Spin conditions in density-matrix bounds: FNiO, (7e, 7o)

The model geometry, chosen for the doublet, is linear, with these bond lengths in Å: Ni–O 1.61; Ni–F 1.72. H is the Coulomb Hamiltonian of 7 electrons in the 7 natural orbitals of a CASSCF/cc-pVDZ solution, averaged equally over ²A₂ and ⁴A₂, with 19 inner orbitals (11 a₁, 4 b₁, 4 b₂) kept full. This finite model is defined by its integrals in double precision, and its lower bounds say nothing about the continuum.

Orbitals (C2v labels; outer means beyond the valence shells):
1 (a₁): Ni 3d
2 (a₂): Ni 3dδ
3 (b₁): Ni 3dπ
4 (b₂): O 2pπ
5 (a₁): Ni 3d
6 (b₂), 7 (b₁): outer Ni f

The determinant Φ with occupations |2201200⟩ and unpaired spins up lies at −1681.0548 hartree. E is H's lowest doublet eigenvalue, in millihartree (mEh) from there, and −E will be called the correlation energy. How much does each way of imposing the spin tighten the lower bound, and can the bounds order the doublet and the quartet of this H?

Energy bounds are rounded outwards (lower ones down, upper ones up). The gaps and percentages that follow come from the printed numbers.

⟨H⟩ is linear in the one- and two-electron density matrices (the moments), so its minimum under conditions that every state obeys is a lower bound, here certified in interval arithmetic. The minimizing moments are called the optimum. With annihilators a, occupations n = a†a and their total N, ⟨B†B⟩ ≥ 0 for any linear combination B of monomials aa (D), a†a† (Q) or a†a (G). For aaa (T1) or a†aa (T2), the three-electron terms cancel in ⟨B†B + BB†⟩ ≥ 0. T2′ is ⟨B†B + CC†⟩ ≥ 0, where C is of type a†aa and B adds single annihilators to it.

Full CI (196 ²A₂ functions) gives a state Ψ with the leading weights |2211100⟩ 0.998, |1111111⟩ 0.0011, |2011120⟩ 0.00021 and occupations 1.998, 1.998, 1.000, 1.000, 1.000, 0.002, 0.002. By symmetry Φ has no weight in it, so the correlation energy here includes a change of configuration. Ψ proves E ≤ −127.539 and is numerically exact, so a lower bound's gap to that is its own slack. The lowest quartet (⁴A₂, led by |2211100⟩ 0.998, |1111111⟩ 0.0011) is at most −134.579 and the lowest sextet (⁶B₁, led by |2111101⟩ 0.886, |1211110⟩ 0.075) is at most 3964.7.

With only ⟨X(N − 7)⟩ = 0, for X = 1 or a†a, every spin is admitted, so the quartet caps the bound at −134.579. ⟨X(S_z − 1/2)⟩ = 0 admits every S ≥ 1/2, so the quartet caps that bound at −134.579. ⟨S²⟩ = 3/4 can also be put on spin-averaged moments. One can also fix ⟨S²⟩ together with any S_z of the doublet. In the top component, S_z = 1/2, which is Ψ's and has 4 ↑ and 3 ↓ electrons, ⟨S₋S₊⟩ = 3/4 − 1/2×3/2 = 0, so ⟨XS₊⟩ = 0 as well.

Lower bounds on E, with gaps over the correlation energy (– was not run):
imposed | moments | DQG | DQG+T1 | DQG+T1+T2′ | seconds | ⟨S²⟩ at DQG
no spin | 197 | −136.17 (6.8%) | −135.69 (6.4%) | −134.61 (5.5%) | 0.1/0.2/1.1 | 3.74
S², averaged | 197 | −129.68 (1.7%) | −128.876 (1.0%) | −127.573 (0.027%) | 0.1/0.2/1.1 | 0.75
S_z = 1/2 alone | 483 | −136.08 (6.7%) | −135.56 (6.3%) | – | 0.3/0.7 | 3.75
S², S_z = 1/2, S₊ | 483 | −128.998 (1.1%) | −128.460 (0.72%) | −127.548 (0.0071%) | 0.3/0.7/4.3 | 0.75

The top component closes 32% of the averaged DQG gap.

With S_z = 1/2 alone, the DQG optimum breaks ⟨XS₊⟩ = 0 for X = a†₅↓a₅↑.
term of XS₊ | Ψ | that optimum
a†₁↑a†₅↓a₅↑a₁↓ | 0.000 | 0.001
a†₂↑a†₅↓a₅↑a₂↓ | 0.000 | 0.001
a†₃↑a†₅↓a₅↑a₃↓ | 0.167 | 0.340
a†₄↑a†₅↓a₅↑a₄↓ | −0.334 | 0.328
n₅↓ − n₅↑n₅↓ | 0.167 | 0.342
a†₅↓a†₆↑a₆↓a₅↑ | 0.000 | 0.000
a†₅↓a†₇↑a₇↓a₅↑ | 0.000 | 0.000
sum | 0.000 | 1.012

Even in the top component, the DQG optimum violates T1, for example on orbitals 2 [Ni 3dδ], 3 [Ni 3dπ], 4 [O 2pπ] and 5 [Ni 3d]. Take B₁ = a₅↓a₄↑a₃↓ and B₂ = a₄↓a₄↑a₂↓ (braces are anticommutators).
rounded mean of | Ψ | DQG
{B₁†, B₁} = n₃↓n₄↑n₅↓ + (1−n₃↓)(1−n₄↑)(1−n₅↓) = 1 − n₃↓ − n₄↑ − n₅↓ + n₃↓n₄↑ + n₃↓n₅↓ + n₄↑n₅↓ | 0.6666 | 0.6658
{B₂†, B₂} = n₂↓n₄↑n₄↓ + (1−n₂↓)(1−n₄↑)(1−n₄↓) | 0.0000 | 0.0004
{B₁†, B₂} = [n₄↑ + (1−n₄↑)]a†₃↓a†₅↓a₄↓a₂↓ = a†₃↓a†₅↓a₄↓a₂↓ | −0.0051 | −0.0377
For B = B₁ + 12B₂, the last column gives ⟨B†B + BB†⟩ = 0.6658 + 144×0.0004 − 24×0.0377 = −0.1814, against 0.5442 in Ψ. Alone, this 2×2 block gives E ≥ −128.946, closing 3.6% of the gap.

There too, the DQG optimum violates T2, for example on orbitals 2 [Ni 3dδ], 3 [Ni 3dπ], 4 [O 2pπ] and 5 [Ni 3d]. Take B₁ = a†₂↓a₅↓a₄↑ and B₂ = a†₃↓a₄↓a₄↑.
rounded mean of | Ψ | DQG
{B₁†, B₁} = (1−n₂↓)n₄↑n₅↓ + n₂↓(1−n₄↑)(1−n₅↓) = n₂↓ − n₂↓n₄↑ − n₂↓n₅↓ + n₄↑n₅↓ | 0.6662 | 0.6640
{B₂†, B₂} = (1−n₃↓)n₄↑n₄↓ + n₃↓(1−n₄↑)(1−n₄↓) | 0.0001 | 0.0000
{B₁†, B₂} = −[n₄↑ + (1−n₄↑)]a†₃↓a†₅↓a₄↓a₂↓ = −a†₃↓a†₅↓a₄↓a₂↓ | 0.0051 | 0.0377
In the last column B₂ has a mean square of about zero, which by Cauchy–Schwarz leaves no room for such a cross term. For B = B₁ − 11B₂, ⟨B†B + BB†⟩ = 0.6640 + 121×0.0000 − 22×0.0377 = −0.1654, against 0.5661 in Ψ. Alone, this 2×2 block gives E ≥ −128.923, closing 5.1% of the gap.

With averaged moments, the DQG optimum violates T1, for example on orbitals 2 [Ni 3dδ], 3 [Ni 3dπ], 4 [O 2pπ] and 5 [Ni 3d]. Take B₁ = a₅↑a₄↑a₂↓ and B₂ = a₄↓a₄↑a₃↑.
rounded mean of | averaged Ψ | DQG
{B₁†, B₁} = n₂↓n₄↑n₅↑ + (1−n₂↓)(1−n₄↑)(1−n₅↑) = 1 − n₂↓ − n₄↑ − n₅↑ + n₂↓n₄↑ + n₂↓n₅↑ + n₄↑n₅↑ | 0.0831 | 0.0687
{B₂†, B₂} = n₃↑n₄↑n₄↓ + (1−n₃↑)(1−n₄↑)(1−n₄↓) | 0.0000 | 0.0001
{B₁†, B₂} = [n₄↑ + (1−n₄↑)]a†₂↓a†₅↑a₄↓a₃↑ = a†₂↓a†₅↑a₄↓a₃↑ | 0.0002 | 0.0123
For B = B₁ − 4B₂, the last column gives ⟨B†B + BB†⟩ = 0.0687 + 16×0.0001 − 8×0.0123 = −0.0281, against 0.0815 in the averaged Ψ.

The quartet is bounded with averaged moments and ⟨S²⟩ = 15/4. With the top component's bounds and the two trial energies, that encloses its height above the doublet.
conditions | quartet ≥ | at least | at most
DQG | −136.160 | −136.160 − (−127.539) = −8.621 | −134.579 − (−128.998) = −5.581
DQG+T1 | −135.604 | −135.604 − (−127.539) = −8.065 | −134.579 − (−128.460) = −6.119
DQG+T1+T2′ | −134.607 | −134.607 − (−127.539) = −7.068 | −134.579 − (−127.548) = −7.031
DQG proves that the quartet is the lower of the two in these orbitals, and the last rung pins the splitting to a width of 0.037, or 0.53% of the trial energies' difference.